Exact dimer ground states of a spin-1 chain with one dimer per cell

Each cell n ∈ ℤ has spins aₙ and bₙ of length 1 (ħ = 1), in that order. With Tₙ = aₙ + bₙ,

H = D + λV, D = Σₙ 0.5 Tₙ², V = Σₙ [bₙ·Tₙ₊₂ + bₙ·Tₙ₊₁].

Singlets on these dimers have energy 0. Bracket the range −λ₋ ≤ λ ≤ λ₊ in which no state is lower.

Bounds are rounded outwards (lower ones down, upper ones up). Percentages come from the printed bounds.

If C is a spin, or a sum of spins, outside a dimer of total spin T, and has length at most ℓ, then −r T²/2 ≤ C·T ≤ ℓ T²/2, with r = 1 for ℓ = ½ and ℓ + 1 otherwise, the triplet being the worst case. H ≥ 0 as long as each dimer's term in D pays for its terms in λV.

For λ > 0, the terms of V, grouped by dimer, obey (bₙ₋₂ + bₙ₋₁)·Tₙ ≥ −3 Tₙ²/2, so λ₊ ≥ 1/3. H is also the sum of the translates of

0.12 T₁² + 0.1 T₂² + 0.28 T₃² + λ[b₁·T₃ + 0.56 b₁·T₂ + 0.44 b₂·T₃],

which on a₁…b₃ first turns negative at |λ| = 0.5194 for total spin 0, 0.3717 for 1, 0.4420 for 2 and 0.5821 for 3 (and no sooner for any other), so λ₊ ≥ 0.371.

Any state with ⟨λV⟩ < 0 wins once |λ| > ⟨D⟩/|⟨V⟩|. Trial states that gained little or nothing are left out. As a product state that repeats every cell, couple b₁ with a₂ to a singlet, so that ⟨b₁·a₂⟩ = −2. Per cell this has ⟨D⟩ = 2 and ⟨V⟩ = −2, so λ₊ ≤ 1. The best state of a finite run, with singlets elsewhere, gives λ₊ ≤ 0.6450 on a₁…b₃ (total spin 1) and 0.5807 on a₁…b₄ (1). Matrix-product states of bond dimension χ give λ₊ ≤ 0.52353/0.99551 ≤ 0.5259 (χ = 8), 0.44881/0.91192 ≤ 0.4922 (χ = 16) and 0.46500/0.95410 ≤ 0.4874 (χ = 32). The shares printed above for a₁…b₃ are rounded, so its optimized bound below is higher. Sharing each term among its copies in a cluster, equally or optimally, gives these lower bounds on λ₊:

best cluster tried of each length | equal shares | optimized | short of 0.4874 by | time
b₁…b₃ | 0.234 | 0.333 | 32% | 0.05 s
a₁…b₃ | 0.286 | 0.373 | 23% | 0.08 s
b₁…b₄ | 0.297 | 0.382 | 22% | 0.4 s
a₁…b₄ | 0.354 | 0.403 | 17% | 4 s

So 0.403 ≤ λ₊ ≤ 0.4874. The lower bound comes from the row a₁…b₄, and the upper from the state with χ = 32, by separate certificates that are not printed.

For λ < 0, the terms of −V, grouped by dimer, obey −(bₙ₋₂ + bₙ₋₁)·Tₙ ≥ −2 Tₙ²/2, so λ₋ ≥ 1/2. H is also the sum of the translates of

0.125 T₂² + 0.375 T₃² + λ[b₁·T₃ + 0.4 b₁·T₂ + 0.6 b₂·T₃],

which on b₁…b₃ first turns negative at |λ| = 0.5437 for total spin 2, 0.5438 for 3, 0.6250 for 4 and 0.7500 for 5 (and no sooner for any other), so λ₋ ≥ 0.543.

As a product state that repeats every cell, point a₁, b₁ up. Per cell this has ⟨D⟩ = 3 and ⟨V⟩ = 4, so λ₋ ≤ 3/4. Finite runs give λ₋ ≤ 0.7396 on a₁…b₄ (total spin 2). Matrix-product states give λ₋ ≤ 1.3513/2.0652 ≤ 0.6544 (χ = 8), 0.7801/1.2388 ≤ 0.6298 (χ = 16) and 0.7802/1.2440 ≤ 0.6272 (χ = 32). Clusters give these lower bounds on λ₋:

best cluster tried of each length | equal shares | optimized | short of 0.6272 by | time
b₁…b₃ | 0.421 | 0.543 | 13% | 0.04 s
b₁…a₄ | 0.421 | 0.543 | 13% | 0.08 s
b₁…b₄ | 0.514 | 0.564 | 10% | 0.3 s
b₁…a₅ | 0.514 | 0.564 | 10% | 3 s

So 0.564 ≤ λ₋ ≤ 0.6272. The lower bound comes from the row b₁…b₄, and the upper from the state with χ = 32, by separate certificates that are not printed.